Bounds from the relative motion of a pair: 12 bosons in a 2D trap at coupling 1/2

In the 2D continuum and in oscillator units, 12 bosons have H = Σ (pᵢ² + rᵢ²)/2 + Σ 1/(2rᵢⱼ), with 66 pairs. Bound the lowest energy E.

Final and intermediate bounds are rounded outwards (lower ones down, upper ones up), with their coefficients rounded in the safe direction. Gaps come from the printed bounds.

1. Hall and Post's identity. Σ pᵢ² = ((Σ pᵢ)² + Σ (pᵢ − pⱼ)²)/12, and the same holds for positions. So H is the centre of mass, at 1, plus 1/6 of a sum over pairs of h = −∇² + r²/4 + 3/r.

2. The pair. If φu > 0 and Q = r(h − ε)(φu)/φ ≥ 0, then h ≥ ε at that angular momentum, by Barta's inequality. The polynomial u is the series solution of Q = 0, cut off and rounded down.
ε = 3.07, φ = exp(−0.165r²): Q = −ru″ − (1 − 0.66r²)u′ + (3 − 2.41r + 0.1411r³)u.
Then u = 1 + 3r gives Q ≥ 6.59r − 5.25r² + 0.141r³ + 0.423r⁴ ≥ r(r − 1.926)²(1.7703 + 0.423r), term by term.
ε = 3.293, φ = exp(−0.24r²): Q = −ru″ − (1 − 0.96r²)u′ + (3 − 2.333r + 0.0196r³)u.
Then u = 1 + 3r + 1.66r² gives Q ≥ 0.027r + 0.861r² − 0.6660r³ + 0.0588r⁴ + 0.03253r⁵ ≥ r²(r − 2.1)²(0.195 + 0.03253r), term by term.
The first polynomial gives E ≥ 1 + 11·3.07 = 34.77, and the last E ≥ 1 + 11·3.293 ≥ 37.22.

3. A tangent instead. 1/r is convex in r², so 1/r ≥ 3/(2d) − r²/(2d³) for any d > 0, which leaves a solvable oscillator. The sum of rᵢⱼ² is the particle number times the sum of squared distances from the centre of mass, so only the relative modes soften, to a frequency Ω. Here Ω² = 1 − 6/d³ and the constant is 49.5/d. Filling shells, the relative modes give at least 11Ω. At and near the optimized d:
d = 2: Ω = √(1 − 6/2³) = 0.5 and E ≥ 1 + 11·0.5 + 49.5/2 = 31.25
d = 2.5: Ω = √(1 − 6/2.5³) ≥ 0.7848 and E ≥ 1 + 11·0.7848 + 49.5/2.5 ≥ 29.43

4. A trial state. With all 12 in exp(−r²/2), the relative motion has the oscillator energy 11, half of it kinetic, and Σ⟨1/rᵢⱼ⟩ = 66·√(π/2) ≤ 82.719.

5. The upper bound. Stretching only the relative coordinates by t gives ⟨H⟩ ≤ 1 + 11/(2t²) + 11t²/2 + 41.360/t. At t = 1.64, E ≤ 43.06.

Result: 37.22 ≤ E ≤ 43.06. Relative to the trial energy's rise above the free level, 43.06 − 12 = 31.06, the gaps are 26.7% (first polynomial), 18.8% (last polynomial) and 38.0% (tangent). The pair's numerical solution, which guided each ε, would raise 37.22 to 37.50 (uncertified).

Second case. 12 bosons have H = Σ (pᵢ² + rᵢ²)/2 + Σ 0.8/rᵢⱼ, with 66 pairs.

1. Hall and Post's identity. Σ pᵢ² = ((Σ pᵢ)² + Σ (pᵢ − pⱼ)²)/12, and the same holds for positions. So H is the centre of mass, at 1, plus 1/6 of a sum over pairs of h = −∇² + r²/4 + 4.8/r.

2. The pair.
ε = 3.8, φ = exp(−0.115r²): Q = −ru″ − (1 − 0.46r²)u′ + (4.8 − 3.34r + 0.1971r³)u.
Then u = 1 + 4.8r gives Q ≥ 19.7r − 13.9r² + 0.197r³ + 0.946r⁴ ≥ r(r − 2.145)²(4.2553 + 0.946r), term by term.
ε = 4.12, φ = exp(−0.205r²): Q = −ru″ − (1 − 0.82r²)u′ + (4.8 − 3.3r + 0.0819r³)u.
Then u = 1 + 4.8r + 4.9r² gives Q ≥ 0.14r + 11.6r² − 8.06r³ + 0.393r⁴ + 0.401r⁵ ≥ r²(r − 2.283)²(2.2239 + 0.401r), term by term.
ε = 4.229, φ = exp(−0.245r²): Q = −ru″ − (1 − 0.98r²)u′ + (4.8 − 3.249r + 0.0099r³)u.
Then u = 1 + 4.8r + 4.947r² + 1.428r³ gives Q ≥ 0.003r + 0.0024r² + 0.48761r³ − 0.39374r⁴ + 0.048975r⁵ + 0.014137r⁶ ≥ r³(r − 2.11)²(0.1086 + 0.014137r), term by term.
The first polynomial gives E ≥ 1 + 11·3.8 = 42.8, and the last E ≥ 1 + 11·4.229 ≥ 47.51.

3. A tangent instead. Here Ω² = 1 − 9.6/d³ and the constant is 79.2/d. Filling shells, the relative modes give at least 11Ω. At and near the optimized d:
d = 2.25: Ω = √(1 − 9.6/2.25³) ≥ 0.3964 and E ≥ 1 + 11·0.3964 + 79.2/2.25 ≥ 40.56
d = 2.8: Ω = √(1 − 9.6/2.8³) ≥ 0.7501 and E ≥ 1 + 11·0.7501 + 79.2/2.8 ≥ 37.53

4. A trial state. As in the last case.

5. The upper bound. Stretching only the relative coordinates by t gives ⟨H⟩ ≤ 1 + 11/(2t²) + 11t²/2 + 66.176/t. At t = 1.87, E ≤ 57.20.

Result: 47.51 ≤ E ≤ 57.20. Relative to the trial energy's rise above the free level, 57.20 − 12 = 45.2, the gaps are 31.9% (first polynomial), 21.4% (last polynomial) and 36.8% (tangent). The pair's numerical solution would raise 47.51 to 47.62 (uncertified).

Third case. 12 bosons have H = Σ (pᵢ² + rᵢ²)/2 + Σ 1.2/rᵢⱼ, with 66 pairs.

1. Hall and Post's identity. Σ pᵢ² = ((Σ pᵢ)² + Σ (pᵢ − pⱼ)²)/12, and the same holds for positions. So H is the centre of mass, at 1, plus 1/6 of a sum over pairs of h = −∇² + r²/4 + 7.2/r.

2. The pair.
ε = 4.7, φ = exp(−0.075r²): Q = −ru″ − (1 − 0.3r²)u′ + (7.2 − 4.4r + 0.2275r³)u.
Then u = 1 + 7.2r gives Q ≥ 47.4r − 29.6r² + 0.227r³ + 1.63r⁴ ≥ r(r − 2.415)²(8.0999 + 1.63r), term by term.
ε = 5.07, φ = exp(−0.175r²): Q = −ru″ − (1 − 0.7r²)u′ + (7.2 − 4.37r + 0.1275r³)u.
Then u = 1 + 7.2r + 11.8r² gives Q ≥ 0.27r + 58.53r² − 34.92r³ + 0.918r⁴ + 1.504r⁵ ≥ r²(r − 2.59)²(8.708 + 1.504r), term by term.
ε = 5.22, φ = exp(−0.22r²): Q = −ru″ − (1 − 0.88r²)u′ + (7.2 − 4.34r + 0.0564r³)u.
Then u = 1 + 7.2r + 11.8r² + 6.67r³ gives Q ≥ 0.3r + 0.018r² + 17.63r³ − 10.94r⁴ + 0.6655r⁵ + 0.3761r⁶ ≥ r³(r − 2.58)²(2.606 + 0.3761r), term by term.
ε = 5.281, φ = exp(−0.245r²): Q = −ru″ − (1 − 0.98r²)u′ + (7.2 − 4.301r + 0.0099r³)u.
Then u = 1 + 7.2r + 11.88r² + 6.847r³ + 1.343r⁴ gives Q ≥ 0.019r + 0.0018r² + 0.00922r³ + 0.42211r⁴ − 0.39408r⁵ + 0.067785r⁶ + 0.013295r⁷ ≥ r⁴(r − 1.88)²(0.1177 + 0.013295r), term by term.
The first polynomial gives E ≥ 1 + 11·4.7 = 52.7, and the last E ≥ 1 + 11·5.281 ≥ 59.09.

3. A tangent instead. Here Ω² = 1 − 14.4/d³ and the constant is 118.8/d. Filling shells, the relative modes give at least 11Ω. At and near the optimized d:
d = 2.52: Ω = √(1 − 14.4/2.52³) ≥ 0.3164 and E ≥ 1 + 11·0.3164 + 118.8/2.52 ≥ 51.62
d = 3.1: Ω = √(1 − 14.4/3.1³) ≥ 0.7187 and E ≥ 1 + 11·0.7187 + 118.8/3.1 ≥ 47.22

4. A trial state. As in the last case.

5. The upper bound. Stretching only the relative coordinates by t gives ⟨H⟩ ≤ 1 + 11/(2t²) + 11t²/2 + 99.263/t. At t = 2.1, E ≤ 73.78.

Result: 59.09 ≤ E ≤ 73.78. Relative to the trial energy's rise above the free level, 73.78 − 12 = 61.78, the gaps are 34.1% (first polynomial), 23.8% (last polynomial) and 35.9% (tangent). The pair's numerical solution would raise 59.09 to 59.24 (uncertified).